⁴⁴Sc in the d3/2–f7/2 shell model with a Gaussian force

⁴⁴Sc is modelled as five protons and seven neutrons outside an inert ³²S core, in the finite basis of the orbits 0d3/2 and 0f7/2 at ε = 0 and 2.9 MeV. They interact only through the force v exp(−r₁₂²/(0.8 b)²), for oscillator orbitals of length b, with v = −40, −40, 8 and 8 MeV in triplet-even, singlet-even, triplet-odd and singlet-odd states. Bound the ground-state energy E, the lowest of 48,872 levels.

Bounds are rounded outwards (lower ones down, upper ones up). Gaps come from the printed numbers, and each set of other percentages is rounded to sum to 100%, counting any unlisted rest.

Diagonal elements of the interaction V, in MeV:
d3/2–d3/2, J = 0…3: −1.38, −1.04, −0.32, −1.54
d3/2–f7/2, J = 2…5: −2.13, −0.99, −0.59, −1.46 (T = 0) and 0.24, −0.15, 0.07, −1.19 (T = 1)
f7/2–f7/2, J = 0…7: −1.78, −0.91, −0.52, −0.62, −0.25, −0.65, −0.14, −1.55
Between J = 0 pairs in d3/2, f7/2, V ≈ [−1.38, −1.65; −1.65, −1.78].

Average over all determinants of protons (d3/2)⁴ (f7/2)¹, neutrons (d3/2)⁴ (f7/2)³. Pair counts times means of the unrounded V, isospin 0 then 1, are 10·(−1.390) + 18·(−0.496) for d3/2–d3/2, 8·(−1.219) + 24·(−0.381) for d3/2–f7/2 and 1.6875·(−1.039) + 4.3125·(−0.302) for f7/2–f7/2. With Σε = 11.6, this centroid gives E ≤ −33.17.

H is the sum over 66 pairs of V + (ε₁ + ε₂)/11, whose lowest eigenvalues, with their (J, T), are at least −2.966 (0⁺, 1), −1.870 (2⁻, 0), −1.720 (1⁺, 0), −1.639 (3⁺, 0) and −1.201 (5⁻, 0). So E ≥ 66·(−2.966) ≥ −195.76. By Yang's bound one pair state holds at most 12·14/(2·24) = 7/2 pairs, so filling the multiplets gives E ≥ (21/2)·(−2.966) + (35/2)·(−1.870) + (21/2)·(−1.720) + (49/2)·(−1.639) + 3·(−1.201) ≥ −125.69.

Minimizing ⟨H⟩ over two-body density matrices that obey necessary conditions gives a lower bound. Coupled to good angular momentum, the matrix has 24 entries, with ⟨T²⟩ ≥ 2. D, Q and G require ⟨O†O⟩ ≥ 0 for O = aa, a†a† and a†a, and T1 and T2 require ⟨O†O + OO†⟩ ≥ 0 for a†a†a† and a†a†a, in blocks labelled by the rank, parity and isospin of O. Where a row's optimum clearly violates a block not yet imposed, one is named. The last row gives up isospin averaging, to fix exactly Z = 5 valence protons.
conditions | blocks, largest size | E ≥ | gap | violated eigenvalue | time
D | 16, 2 | −195.75 | 4965% | G(1⁺, 0): −7.8 | 10 ms
DQ | 32, 2 | −187.94 | 4721% | G(1⁺, 0): −5.0 | 20 ms
DG | 40, 2 | −41.17 | 149% | Q(0⁺, 1): −0.12 | 20 ms
DQG | 56, 2 | −40.85 | 139% | T2(9/2⁻, 1/2): −0.096 | 40 ms
+T1 | 89, 7 | −40.46 | 127% | T2(9/2⁻, 1/2): −0.072 | 80 ms
+T2 | 128, 20 | −39.11 | 85% | – | 0.2 s
+sharp Z | 142, 40 | −38.38 | 62% | – | 0.7 s
From above, Hartree–Fock (0.1 s) gives −34.61 and diagonalization in the better parity sector (24,440 states, 3 s) gives −36.38. So −38.38 ≤ E ≤ −36.38 MeV, with the lower bound from the +sharp Z row, whose own certificate isn't printed. Gaps to that upper bound are shares of 3.21 MeV, the trial state's gain below the centroid.

In the trial state, the DQG certificate's squares make up its gap of 4.47 MeV (G 91%, D 6%, Q 3%). Of its 24 G blocks, these matter most. Listed, from unrounded values, are the lowest eigenvalue at the DQ optimum, the MeV lost if the block is dropped, its squares' value in the trial state, and the main transitions in its leading square.
block | eigenvalue | loss | value | transitions
(2⁻, 1) | −1.33 | 3.4 | 0.78 | 91% f7/2→d3/2, 9% d3/2→f7/2
(3⁺, 0) | −5.00 | 1.5 | 0.28 | 93% f7/2→f7/2, 7% d3/2→d3/2
(1⁺, 1) | −1.33 | 1.5 | 0.88 | 60% d3/2→d3/2, 40% f7/2→f7/2
(1⁺, 0) | −5.00 | 1.1 | 0.47 | 99% d3/2→d3/2
(2⁻, 0) | −5.00 | 1.0 | 0.21 | 90% f7/2→d3/2, 10% d3/2→f7/2
(5⁺, 0) | −5.00 | 0.90 | 0.45 | 100% f7/2→f7/2
(4⁻, 0) | −5.00 | 0.55 | 0.08 | 99% f7/2→d3/2
(5⁻, 0) | −5.00 | 0.35 | 0.26 | 84% f7/2→d3/2, 16% d3/2→f7/2

The orbits' occupations (uncertified), and the number of pairs in the fullest J = 0 isotriplet, with I the total spin:
optimum | d3/2 | f7/2 | pairs | ⟨I²⟩
DQ | 4.00 | 8.00 | 66.00 | −1410.0
DQG | 7.10 | 4.90 | 3.71 | 0.0
+T1 | 7.20 | 4.80 | 3.65 | 0.0
+T2 | 7.41 | 4.59 | 3.29 | 0.9
Hartree–Fock | 8.00 | 4.00 | 3.00 | 49.0
diagonalization | 7.68 | 4.32 | 2.99 | 42.0

Neighbouring nuclei, with the same H, have these two lower bounds and upper bound:
nucleus | DQG | +T2, proton number fixed exactly | E ≤
⁴²Sc | −33.66 | −31.84 | −30.20
⁴³Sc | −37.28 | −35.18 | −33.82
⁴⁴Sc | −40.85 | −38.38 | −36.38
⁴⁵Sc | −44.43 | −41.56 | −40.39
⁴⁶Sc | −48.03 | −44.75 | −43.00
Removing a neutron from ⁴⁴Sc changes E by 1.20 to 4.56 MeV. E(⁴³Sc) + E(⁴⁵Sc) − 2E(⁴⁴Sc) is between −3.98 and 2.55, which leaves its sign open.